Temple's bound for H₇⁶⁺ as a pentagonal bipyramid

Nuclei 1–5 (charge 1) are at height z = 0, 3.4 from the z axis, at azimuths 0°, 72°, …, 288°; nucleus 6 (charge 1) is at (0,0,4.8); nucleus 7 (charge 1) is at (0,0,−4.8). They are held fixed. An electron in ℝ³, at distances r₁, …, r₇ from them, has H = −½Δ − 1/r₁ − … − 1/r₇ in atomic units. We enclose its ground energy E from a trial function's mean ⟨H⟩ and variance σ².

Bounds are rounded outwards (lower ones down, upper ones up), and gaps come from the printed numbers. Each basis's ⟨H⟩ and Eckart's numerator are rounded up, and ρ and Eckart's denominator down.

The point group D₅h makes the sites within {1–5} and {6,7} equivalent. The distances, which the sums use unrounded, are
site | to 1 | to 2 | to 3 | to 4 | to 5 | to 6 | to 7 | others' charge/distance, summed | ⟨H⟩ in its 1s orbital
1 | 0 | 3.997 | 6.47 | 6.47 | 3.997 | 5.88 | 5.88 | 1.15 | −1.65
6 | 5.88 | 5.88 | 5.88 | 5.88 | 5.88 | 0 | 9.6 | 0.954 | −1.45

The ground state has no node, so the group leaves it unchanged, and all trial functions below are invariant too. If ρ is at most the next level of that symmetry, then ⟨(H−E)(H−ρ)⟩ ≥ 0, so E ≥ ⟨H⟩ − σ²/(ρ − ⟨H⟩) once ⟨H⟩ < ρ. Birman–Schwinger with N Sturmian shells on each of the 7 sites and a bounded tail certifies these floors under the first three such levels:
N | lowest | second | third | time
2 | −4.51 | −4.51 | −3.15 | 40 ms
4 | −2.44 | −2.43 | −1.72 | 30 ms
6 | −1.91 | −1.76 | −1.50 | 50 ms
8 | −1.83 | −1.58 | −1.40 | 80 ms
12 | −1.80 | −1.51 | −1.36 | 0.3 s
20 | −1.792 | −1.486 | −1.341 | 7.2 s
So take ρ = −1.49.

As a first trial function u, add up
e^(−0.06rᵢ²) + 10e^(−0.3rᵢ²) + 10e^(−2rᵢ²) for i = 1–5;
e^(−0.3rᵢ²) + e^(−2rᵢ²) for i = 6,7.
With T = −½Δ and V = T − H, normalized u has ⟨T⟩ = 0.309, ⟨V⟩ = 2.033, ‖Tu‖² = 0.517, 2⟨Tu,Vu⟩ = 2.139 and ⟨V²⟩ = 4.814. So ⟨H⟩ is in [−1.724, −1.723] and σ² = ‖Hu‖² − ⟨H⟩² ≈ 0.517 − 2.139 + 4.814 − 2.970, from unrounded integrals, is at most 0.222, which gives E ≥ −1.724 − 0.222/0.233 ≥ −2.68.

Now give each site Gaussians with exponents 0.015×2.5ʲ, j = 0–31 for s, 1–10 for p, 1–6 for d and 2–4 for f, and keep their combinations of that symmetry; the interval integrals take 20 s. Temple uses the Ritz vector, and Lehmann's bound is Temple's maximized over the basis, which grows in j or in angular momentum, whichever gives the smaller σ². The split is the percentage of σ² within 0.15 of a site, from 0.15 to 1.5, and beyond 1.5 (uncertified).
basis | size | ⟨H⟩ | σ² ≤ | split | Temple | Lehmann | its gap/(−E)
s, j≤3 | 8 | −1.681 | 0.205 | 32/48/20 | −2.76 | −2.61 | 52%
sp, j≤3 | 14 | −1.741 | 0.145 | 37/51/12 | −2.32 | −2.10 | 20%
spd, j≤3 | 23 | −1.750 | 0.138 | 39/52/9 | −2.29 | −1.99 | 13%
spd, j≤6 | 44 | −1.787 | 0.132 | 87/13/<1 | −2.24 | −1.95 | 9.1%
spd, j≤10 | 60 | −1.7895 | 0.0283 | 98/1/1 | −1.884 | −1.853 | 3.5%
spd, j≤15 | 70 | −1.78950 | 0.00324 | 93/2/5 | −1.8004 | −1.7991 | 0.54%
spd, j≤20 | 80 | −1.78950 | 0.000560 | 58/10/32 | −1.7914 | −1.7911 | 0.089%
spd, j≤25 | 90 | −1.789508 | 0.000295 | 20/19/61 | −1.79050 | −1.79021 | 0.039%
spdf, j≤25 | 99 | −1.789585 | 5.51×10⁻⁵ | 59/10/31 | −1.78977 | −1.78975 | 0.0092%
spdf, j≤31 | 111 | −1.7895856 | 2.62×10⁻⁵ | 14/21/65 | −1.789674 | −1.789655 | 0.0039%
In the last row Temple's bound is 2.62×10⁻⁵/0.300 ≈ 8.7×10⁻⁵ under ⟨H⟩, and beats the Sturmian floor −1.792.

Raising the top exponent from 143 to 13970 divides σ² by 8.7 and lifts Temple's bound by 0.084, while the unrounded ⟨H⟩ moves by 7×10⁻⁶. A missing cusp costs variance in proportion to (charge × ψ)² at the site. The best ψ has |ψ| = 0.20 at {1–5} and |ψ| = 0.026 at {6,7}, which, counting every site, predicts shares of 99% and 1%; within 0.15 of the sites, the row spd, j≤10 has 99% and 1%. In the row spd, j≤6, Lehmann's vector cuts Temple's error, measured from −1.7895856, 2.8-fold although only 75% of it is the wanted state; 8% is the last row's second Ritz state, at −1.48.

Leaving out some of the 111 functions moves the two unrounded bounds as follows:
left out | ⟨H⟩ rises by | Lehmann falls by
j>10 | 7.4×10⁻⁶ | 0.061
exponents up to 0.0375 | 9.9×10⁻⁷ | 4.3×10⁻⁶
p | 0.0042 | 0.020
d | 0.0022 | 0.0052
f | 7.7×10⁻⁵ | 0.00045
those on {1–5} | 0.10 | 0.10
those on {6,7} | 0.00049 | 0.00028

The second level's floor from N = 4, −2.43, is under E itself and can't serve as ρ. With ρ = −1.76 from N = 6, Temple's last gap would be 0.00089 in place of 8.7×10⁻⁵. Ignoring symmetry, ρ couldn't exceed the first excited level, about −1.6912 (uncertified), which would widen the gap at least 3.0-fold. Lehmann's method with two levels under ρ = −1.35 gives E ≥ −1.789632. Its floor for the second level of this symmetry, with the second Ritz value, puts that level in [−1.48158, −1.48124], which is [0.30800, 0.30840] above E. By Eckart's inequality, at most (⟨H⟩ − E)/(ρ − E) ≤ 4.7×10⁻⁵/0.299 ≤ 0.00016 of the last Ritz vector's squared norm lies outside the true state. Altogether −1.789632 ≤ E ≤ −1.7895856.